Six s and d bosons between the U(5), O(6) and SU(3) limits: the lowest L = 0 level

In the interacting boson model of a nucleus, six bosons occupy one s and five d states. With n_d the number of d bosons, d̃_m = (−1)^m d_(−m) and T_k = [d† × d̃] coupled to rank k,
H = 4 n_d − Q·Q + 2 T₄·T₄, Q = d†s + s†d̃ − 0.2 (√7/2) T₂,
in units of the quadrupole strength. Bound E, the lowest energy with angular momentum L = 0.

After allowing for any numerical error, bounds are rounded outwards (lower ones down, upper ones up), and gaps come from the printed numbers. In the pair matrices, diagonal elements are rounded down, and the others away from zero.

Q = 0.8 Q′ + 0.2 Q″ mixes generators of O(6) and SU(3), so Q·Q = 0.8 Q′·Q′ + 0.2 Q″·Q″ − 0.28 T₂·T₂. In the labels σ of O(6) and τ of O(5), Q′·Q′ = σ(σ + 4) − τ(τ + 3), while Q″·Q″ = C/2 − 3L(L + 1)/8 with the SU(3) Casimir C = λ² + μ² + λμ + 3λ + 3μ, and T₂·T₂ = [4n_d(n_d + 5) − 4τ(τ + 3) + L(L + 1)]/14. Also T₄·T₄ = 18n_d(n_d + 5)/35 − [3τ(τ + 3) + L(L + 1)]/14. So at L = 0, H = f − 0.8 σ(σ + 4) − 0.1 C, with f = (334/35) n_d + (194/175) n_d² + (51/175) τ(τ + 3), and E is at least the sum of the parts' minima. This L allows τ = 0, 3, 6 with n_d = τ, τ + 2, …, and f is least at n_d = 0, τ = 0. With σ ≤ 6 and C ≤ 12·15 (at λ = 12, μ = 0), E ≥ 0 − 48 − 18 ≥ −66.00. The first two parts both conserve τ, and together are tridiagonal in n_d, since σ(σ + 4) = 6·10 − P†P with P = d̃·d̃ − s². At τ = 0 the diagonal is (−24, −6.88, 5584/175, 16164/175) and the off-diagonal −0.8·(√300, √336, √108), with no eigenvalue below −32.60. Next, τ = 3 has none below −1.00 and τ = 6 none below 64.90. So E ≥ −32.60 − 18 ≥ −50.60.

H is also a sum over 15 pairs, once one-body terms are shared among 5 partners. On the pair states (s², d²) of spin 0, (sd, d²) of spin 2 and d² of spin 4, the pair Hamiltonian, rounded so that its lowest eigenvalues can only fall, is [−2, −4.4722; −4.4722, 9.672], [−1.694, 0.7484; 0.7484, 4.6991] and 2.6291, with lowest eigenvalues ≥ −3.5166, −1.7805 and 2.6291. So E ≥ 15·(−3.5166) ≥ −52.75. Fixing ⟨L·L⟩ = 0 gives −46.60. That optimum is no state, since its unrounded moments give ⟨|d†s − s†d̃|²⟩ ≈ −2.2 and ⟨T₃·T₃⟩ ≈ −1.3.

Squares of one-body operators can't be negative, so they can be subtracted from H first, as can any multiple of L·L, which vanishes in this sector. The best choice, rounded, is O₁†·O₁ + 1.92 T₃·T₃ + 0.391 L·L, with O₁ = −0.105 d†s + 0.289 s†d̃ + 0.047 (√7/2) T₂. The pair matrices become [−2.0221, −4.3365; −4.3365, 17.6837], [−2.8239, 0.7322; 0.7322, 1.9262] and −2.9337, with lowest eigenvalues ≥ −2.9342, −2.9343 and −2.9337. So E ≥ 15·(−2.9343) ≥ −44.02. Unrounded, the bound is −44.02. Reoptimized, it falls to −44.04 without the squares of rank 2 and −44.20 without T₃·T₃, while any other one kind can be left out to these digits.

The lowest L = 0 states of the three symmetry limits, and diagonalization (48 states), give upper bounds. The relaxations' moments are uncertified.
source | bound on E | ⟨n_d⟩ | ⟨n_d²⟩ | ⟨Q·Q⟩ | ⟨T₄·T₄⟩
U(5) vibrator | ≤ −29.99 | 0 | 0 | 30.00 | 0
O(6) γ-soft rotor | ≤ −34.13 | 2.14 | 6.43 | 60.34 | 8.82
SU(3) rotor | ≤ −9.13 | 3.64 | 14.81 | 54.85 | 15.58
diagonalization | ≤ −43.64 | 0.88 | 2.04 | 53.75 | 3.29
with squares (30 ms) | ≥ −44.02 | 0.89 | 2.28 | 54.53 | 3.47
pairs and L·L (20 ms) | ≥ −46.60 | 0.63 | 3.79 | 57.36 | 4.12
So −44.02 ≤ E ≤ −43.64. Relative to the quadrupole energy 53.75, the gaps are 42% for the separate Casimirs, 13% for the tridiagonal bound, 5.5% for pairs with ⟨L·L⟩ fixed and 0.71% with squares.

Two lower bounds and the upper bound, for even L up to 8:
L | tridiagonal | with squares | E ≤
0 | −50.60 | −44.02 | −43.64
2 | −44.09 | −41.08 | −37.74
4 | −34.25 | −33.78 | −28.74
6 | −21.01 | −22.30 | −16.56
8 | −4.33 | −6.62 | −1.15
E(2) − E(0) lies between 2.56 and 6.28, and the ratio [E(4) − E(0)]/[E(2) − E(0)] between 1.63 and 5.83.